The transverse-field Ising model on a 16-site fragment of the simple cubic lattice, at Γ = 3

With Pauli matrices on 16 sites, H = C − Γ Σ Xᵢ and C = Σ J ZᵢZⱼ over 26 bonds:
J = 2 on 1–2, 5–6, 11–12, 15–16
J = 1 on 1–3, 2–4, 3–4, 3–11, 4–12, 5–13, 6–14, 7–8, 7–9, 8–10, 9–10, 13–14, 13–15, 14–16
J = −1 on 1–9, 2–10, 5–7, 6–8, 7–15, 8–16, 9–11, 10–12
Bound the lowest energy E₀.

Bounds are rounded outwards (lower ones down, upper ones up), and the values g(b) are rounded down before they are summed. Errors come from the printed bounds.

C is least, −30, in 2 configurations, such as {2,3,5,7,10,12,14,15} down. So −30 − 16×3 = −78 ≤ E₀ ≤ −48, the energy with every X = 1. Give each site half of its bonds' energy, of size at most ½Σ|J|. Xᵢ anticommutes with that, so E₀ ≥ −4×√(3² + 1.5²) − 12×√(3² + 2²) ≥ −56.684.

No off-diagonal element is positive, so E₀ ≥ min Hψ/ψ over configurations, for any ψ > 0 (Barta). Take ψ = r^(C/2) with r = 0.8547. If flipping site i raises C by 2bᵢ, then Hψ/ψ = Σ g(bᵢ) with g(b) = −b/2 − 3×0.8547ᵇ, which is at least −3.601 at b = 4, −3.374 at 3, −3.192 at 2, −3.065 at 1, −3 at 0, −3.011 at −1, −3.107 at −2, −3.305 at −3, −3.622 at −4. The worst configuration at 7 of the 29 values of C:
C | configurations | down spins of the worst | Hψ/ψ
−30 | 2 | {2,3,5,7,10,12,14,15} | 12g(4) + 4g(3) ≥ −56.708
−26 | 2 | {1,4,5,7,9,11,14,15} | 8g(4) + 4g(3) + 4g(2) ≥ −55.072
−24 | 8 | {2,3,5,7,10,12,15} | 10g(4) + 2g(3) + 2g(2) + g(1) + g(−3) ≥ −55.512
−10 | 2188 | {1,6,8,9,11} | 6g(4) + 4g(2) + g(1) + g(−1) + g(−2) + 2g(−3) + g(−4) ≥ −53.789
0 | 9072 | {1,4,7,8,9,11} | 5g(4) + 2g(3) + g(2) + g(−2) + 2g(−3) + 5g(−4) ≥ −55.772
10 | 2188 | {2,3,7,8,9,10,13} | g(4) + 2g(3) + g(2) + g(1) + g(−1) + 4g(−2) + 6g(−4) ≥ −53.777
30 | 2 | {7,8,9,10} | 4g(−3) + 12g(−4) ≥ −56.684
The other 22 values of C give at least −55.429, so Barta's bound is E₀ ≥ −56.708.

The eigenvector certifies −51.63330 ≤ E₀ ≤ −51.63329. It has mean X ≈ 0.90, and weight ≈ 0.012 on the 2 minima of C. Optimized Barta and Rayleigh bounds, with sizes counted after symmetry, and errors from that upper end relative to the 3.63329 that it gains below −48:
  log ψ ∝ C (1 parameter): −56.699 (139%) and −51.430 (5.6%)
  a weight per bond (6 parameters, 0.1 s): −56.606 (137%) and −51.441 (5.3%)
  + ZᵢZⱼ at distance 2 (12 parameters, 0.3 s): −53.069 (40%) and −51.610 (0.64%)
  + all ZᵢZⱼ (23 parameters, 0.5 s): −52.197 (16%) and −51.6288 (0.12%)
  + any function of each bᵢ (27 parameters, 0.5 s): −51.923 (8.0%) and −51.6311 (0.060%)
Minimizing ⟨H⟩ subject only to ⟨O†O⟩ ≥ 0 needs no enumeration. It gives −51.949 (8.7%; 72 moments) with O spanned by 1 and single Paulis, −51.949 (8.7%; 153 moments) with bond ZZ too and −51.660 (0.74%; 976 moments, 2 s) with all bond strings.

The two simple lower bounds at other fields, each retuned:
Γ | anticommutation ≥ | r | Barta ≥ | E₀ ≤
0.25 | −30.27 | 0.491 | −30.30 | −30.13
1 | −34.05 | 0.693 | −34.10 | −32.18
10 | −162.83 | 0.9515 | −162.84 | −160.95